Casimir bounds for a Heisenberg magnet on a graph of eight sites and twelve bonds

Site i has spin sᵢ and spin vector Sᵢ (ħ = 1). Enclose the lowest eigenvalue E₀ of
  (a) H = S₁·S₂ + S₁·S₃ + S₂·S₄ + S₂·S₅ + S₂·S₆ + S₃·S₄ + S₃·S₅ + S₃·S₆ + S₅·S₇ + S₅·S₈ + S₆·S₇ + S₆·S₈, with all spins 1/2
  (b) H = S₁·S₂ + S₁·S₃ + S₂·S₄ + S₂·S₅ + S₂·S₆ + S₃·S₄ + S₃·S₅ + S₃·S₆ + S₅·S₇ + S₅·S₈ + S₆·S₇ + S₆·S₈, with all spins 1
  (c) H = S₁·S₂ + S₁·S₃ + S₂·S₄ + 2S₂·S₅ + 2S₂·S₆ + S₃·S₄ + S₃·S₅ + S₃·S₆ + 2S₅·S₇ + 2S₅·S₈ + 2S₆·S₇ + 2S₆·S₈, with all spins 1
  (d) H = 5S₁·S₂ + 5S₁·S₃ + 5S₂·S₄ + S₂·S₅ + S₂·S₆ + 5S₃·S₄ + S₃·S₅ + S₃·S₆ + 5S₅·S₇ + 5S₅·S₈ + 5S₆·S₇ + 5S₆·S₈, with all spins 1/2

(a) Giving each term its own lowest eigenvalue, E₀ ≥ −9. Larger blocks can do better, and the addition of angular momenta solves some of them.

If the spins of two groups of sites add up to p ≥ q, the scalar product of their spin vectors is at least −q(p + 1). Allowing stars (a site with some of its neighbours), write H as the sum of the left sides in
  S₂·(S₁ + S₄ + S₅ + S₆) ≥ −(1/2)·3 = −3/2
  S₃·(S₁ + S₄ + S₅ + S₆) ≥ −3/2
  S₇·(S₅ + S₆) ≥ −(1/2)·2 = −1
  S₈·(S₅ + S₆) ≥ −1
So E₀ ≥ −5. Allowing bipartite blocks (two groups with every bond between them) gains nothing.

For an upper bound, take the state with
  S₂ + S₃ + S₇ + S₈ (spin 2) and S₁ + S₄ + S₅ + S₆ (spin 2) coupled to spin 0, with scalar product −6
In a group of sites at its largest spin p, Sᵢ acts as sᵢ/p times the group's spin, and an inner bond gives sᵢsⱼ. This gives ⟨H⟩ = −3/8 − 3/8 − 3/8 − 3/8 − 3/8 − 3/8 − 3/8 − 3/8 − 3/8 − 3/8 − 3/8 − 3/8 = −9/2 = −4.5.

Hence −5 ≤ E₀ ≤ −4.5, a gap of 11% of the trial energy's depth below the spectrum's mean (at 0). Numerically (uncertified) E₀ ≈ −4.6458, so the lower bound has 71% of the slack.

(b) Term by term, E₀ ≥ −24.

Allowing stars, write H as the sum of the left sides in
  S₂·(S₁ + S₄ + S₅ + S₆) ≥ −1·5 = −5
  S₃·(S₁ + S₄ + S₅ + S₆) ≥ −5
  S₇·(S₅ + S₆) ≥ −1·3 = −3
  S₈·(S₅ + S₆) ≥ −3
So E₀ ≥ −16. Allowing bipartite blocks gains nothing.

For an upper bound, take the state with
  S₁ + S₄ + S₅ + S₆ (spin 4) and S₂ + S₃ + S₇ + S₈ (spin 4) coupled to spin 0, with scalar product −20
This gives ⟨H⟩ = −5/4 − 5/4 − 5/4 − 5/4 − 5/4 − 5/4 − 5/4 − 5/4 − 5/4 − 5/4 − 5/4 − 5/4 = −15.

Hence −16 ≤ E₀ ≤ −15, a gap of 6.7% of the trial energy's depth below the spectrum's mean (at 0). Numerically E₀ ≈ −15.2211, so the lower bound has 78% of the slack.

(c) Term by term, E₀ ≥ −36.

Allowing stars, write H as the sum of the left sides in
  S₂·(S₁ + S₄ + S₅ + S₆) ≥ −5
  S₃·(S₁ + S₄) ≥ −3
  S₅·(S₂ + S₃ + S₇ + S₈) ≥ −5
  S₆·(S₂ + S₃ + S₇ + S₈) ≥ −5
  S₇·(S₅ + S₆) ≥ −3
  S₈·(S₅ + S₆) ≥ −3
The shared terms add up: 1 + 1 = 2 for S₂·S₅, S₂·S₆, S₅·S₇, S₅·S₈, S₆·S₇, S₆·S₈. So E₀ ≥ −24. Allowing bipartite blocks gains nothing.

For an upper bound, take the state with
  S₁ + S₄ + S₅ + S₆ (spin 4) and S₂ + S₃ + S₇ + S₈ (spin 4) coupled to spin 0, with scalar product −20
This gives ⟨H⟩ = −5/4 − 5/4 − 5/4 + 2·(−5/4) + 2·(−5/4) − 5/4 − 5/4 − 5/4 + 2·(−5/4) + 2·(−5/4) + 2·(−5/4) + 2·(−5/4) = −45/2 = −22.5.

Hence −24 ≤ E₀ ≤ −22.5, a gap of 6.7% of the trial energy's depth below the spectrum's mean (at 0). Numerically E₀ ≈ −22.9259, so the lower bound has 72% of the slack.

(d) Term by term, E₀ ≥ −33.

Allowing stars, write H as the sum of the left sides in
  4S₁·(S₂ + S₃) ≥ −4·(1/2)·2 = −4
  S₂·(S₁ + S₄ + S₅ + S₆) ≥ −(1/2)·3 = −3/2
  S₃·(S₁ + S₄ + S₅ + S₆) ≥ −3/2
  4S₄·(S₂ + S₃) ≥ −4
  5S₇·(S₅ + S₆) ≥ −5·(1/2)·2 = −5
  5S₈·(S₅ + S₆) ≥ −5
Here 4 + 1 = 5 for S₁·S₂, S₁·S₃; 1 + 4 = 5 for S₂·S₄, S₃·S₄. So E₀ ≥ −21. Allowing bipartite blocks gains nothing.

For an upper bound, take the state with
  S₂ + S₃ (spin 1) and S₁ + S₄ (spin 1) coupled to spin 0, with scalar product −2
  S₇ + S₈ (spin 1) and S₅ + S₆ (spin 1) coupled to spin 0, with scalar product −2
A bond between separate factors of the state gives ⟨Sᵢᶻ⟩⟨Sⱼᶻ⟩. This gives ⟨H⟩ = 5·(−1/2) + 5·(−1/2) + 5·(−1/2) + 5·(−1/2) + 5·(−1/2) + 5·(−1/2) + 5·(−1/2) + 5·(−1/2) = −20.

Hence −21 ≤ E₀ ≤ −20, a gap of 5.0% of the trial energy's depth below the spectrum's mean (at 0). Numerically E₀ ≈ −20.1385, so the lower bound has 86% of the slack.